Cluster expansion of a lattice gas on the NbO net: how to share the energy among clusters

The infinite NbO net consists of the integer points (x, y, z) with one or two odd coordinates, with metric R² = x² + y² + z². Each site has an occupation n = 0 or 1, and H = Σ V nᵢnⱼ + Σ W nᵢnⱼnₖ + Σ Y nᵢnⱼnₖnₗ − Σ μ nᵢ, counting each pair once, with couplings labelled by symmetry class. W acts on every image of the right triangle (1,0,0), (0,1,0), (1,1,0) (4 per site). Y acts on every image of the tetrahedron (1,0,0), (0,1,0), (1,1,0), (1,0,1) (8 per site).

class | R² | example | pairs per site
1 | 1 | (1,0,0) to (1,1,0) | 2
2 | 2 | (1,0,0) to (0,1,0) | 4

Bound the ground-state energy per site, E₀, for (V₁, V₂, W, Y, μ) = (5, 1, −1, −1, 3), (−10, 2, 1, 1, 9) and (4, 2, −1, 1, 32).

Lower bounds given as decimals are rounded down. Gaps come from the printed bounds.

With spatial averages θ = ⟨n⟩, P = ⟨nᵢnⱼ⟩, T = ⟨nᵢnⱼnₖ⟩ and U = ⟨nᵢnⱼnₖnₗ⟩, the energy per site is E = 2V₁P₁ + 4V₂P₂ + 4WT + 8YU − μθ. If a cluster's energy ε averages to E over its symmetry images, then E₀ ≥ min ε. Equal shares divide each coefficient by the number of such terms in the cluster. Optimized shares, from a linear program, move weight between terms that are congruent under the lattice's symmetries. Consistent marginals also allow differences of congruent products that are not in H, which average to zero too. Every bound is checked exactly on all states. The clusters need not be nested, and a site's letter also stands for its value.

sites | cluster | terms in θ, P₁, P₂, T, U | states up to symmetry
6 | a (1,0,0), b (0,1,0), c (1,1,0), d (0,0,1), e (1,0,1), f (0,1,1) | 6, 6, 6, 6, 6 | 13
9 | a (0,0,−1), b (1,0,−1), c (0,−1,0), d (1,−1,0), e (1,0,0), f (0,1,0), g (1,1,0), k (0,0,1), l (1,0,1) | 9, 8, 12, 8, 8 | 110
10 | a (0,0,−1), b (1,0,−1), c (0,−1,0), d (1,−1,0), e (−1,0,0), f (1,0,0), g (0,1,0), k (1,1,0), l (0,0,1), m (1,0,1) | 10, 8, 16, 8, 8 | 220
13 | a (1,0,0), b (0,1,0), c (1,1,0), d (2,1,0), e (1,2,0), f (0,0,1), g (1,0,1), k (2,0,1), l (0,1,1), m (2,1,1), o (0,2,1), p (1,2,1), r (2,2,1) | 13, 16, 20, 20, 24 | 1236

The 6-site cluster can be checked by hand. The table below lists its states up to symmetry, with their sums of the terms in θ, P₁, P₂, T, U, and their energies.
For (5, 1, −1, −1, 3), equal shares for (θ, P₁, P₂, T, U) are (−1/2, 5/3, 2/3, −2/3, −4/3), which gives ε₁ ≥ −1.
For (−10, 2, 1, 1, 9), equal shares are (−3/2, −10/3, 4/3, 2/3, 4/3), which gives ε₂ ≥ −65/6.
For (4, 2, −1, 1, 32), equal shares are (−16/3, 4/3, 4/3, −2/3, 4/3), which gives ε₃ ≥ −16.

abcdef | sums of its terms | 6ε₁ | 6ε₂ | 3ε₃
000000 | 0, 0, 0, 0, 0 | 0 | 0 | 0
000001 | 1, 0, 0, 0, 0 | −3 | −9 | −16
000011 | 2, 0, 1, 0, 0 | −2 | −10 | −28
000101 | 2, 1, 0, 0, 0 | 4 | −38 | −28
000111 | 3, 2, 1, 1, 0 | 11 | −55 | −38
001011 | 3, 0, 3, 0, 0 | 3 | −3 | −36
001100 | 2, 0, 0, 0, 0 | −6 | −18 | −32
001101 | 3, 1, 1, 0, 0 | 5 | −39 | −40
001111 | 4, 2, 3, 1, 0 | 16 | −48 | −46
010111 | 4, 3, 2, 2, 1 | 10 | −64 | −44
011110 | 4, 2, 2, 0, 0 | 16 | −60 | −48
011111 | 5, 4, 4, 3, 2 | 13 | −65 | −46
111111 | 6, 6, 6, 6, 6 | −6 | −54 | −36

For (5, 1, −1, −1, 3), take particles only where y + z ≡ 0 mod 2 (3-site cell, space group I4/mmm). Its moments (θ, P₁, P₂, T, U) are (1/3, 0, 0, 0, 0), so E₀ ≤ −1. The table gives a lowest state of each cluster under equal shares, and its lower bounds. Gaps, in brackets, are relative to the ordering energy (a uniformly random configuration’s energy minus this one’s), 1 + 1 = 2. Consistent marginals gain nothing over optimized shares on these clusters. An entry “same” repeats the bound to its left.

sites | lowest state | equal | optimized
6 | 001100 | −1 | same
9 | 011001001 | −4/3 (17%) | −1
10 | 1111011111 | −17/10 (35%) | −1
13 | 0010010100101 | −15/13 (7.7%) | −1

So E₀ = −1. On 9 sites equal shares pick 011001001, which, averaged over the cluster's symmetries, gives ⟨e⟩ = 0 but ⟨b⟩ = 1/2, although these are congruent.

For (−10, 2, 1, 1, 9), take vacancies only at (0,0,1), with periods (2,0,0), (0,2,0), (0,0,2) (6-site cell, space group P4/mmm). Its moments are (5/6, 2/3, 2/3, 1/2, 1/3), so E₀ ≤ −65/6. Gaps, in brackets, are relative to the ordering energy, −13/2 + 65/6 = 13/3. Consistent marginals gain nothing over optimized shares on these clusters.

sites | lowest state | equal | optimized
6 | 011111 | −65/6 | same
9 | 001111100 | −38/3 (42%) | −56/5 (8.5%)
10 | 1111001111 | −66/5 (55%) | −56/5 (8.5%)
13 | 0101011111111 | −13.290 (57%) | −65/6

So E₀ = −65/6. On 9 sites equal shares pick 001111100, which gives ⟨bde⟩ = 0 but ⟨abe⟩ = 1/2.

For (4, 2, −1, 1, 32), take vacancies only where y + z ≡ 0 mod 2 (3-site cell, space group I4/mmm). Its moments are (2/3, 1/3, 1/3, 0, 0), so E₀ ≤ −16. Gaps, in brackets, are relative to the ordering energy, −12 + 16 = 4. Consistent marginals gain nothing over optimized shares on these clusters.

sites | lowest state | equal | optimized
6 | 011110 | −16 | same
9 | 111101111 | −172/9 (78%) | −16
10 | 1111101111 | −94/5 (70%) | −16
13 | 1101110111101 | −229/13 (40%) | −16

So E₀ = −16. On 9 sites equal shares pick 111101111, which gives ⟨be⟩ = 0 but ⟨ab⟩ = 1.

The linear programs for the two largest clusters took 0.1 s on 10 sites and 0.8 s on 13 sites.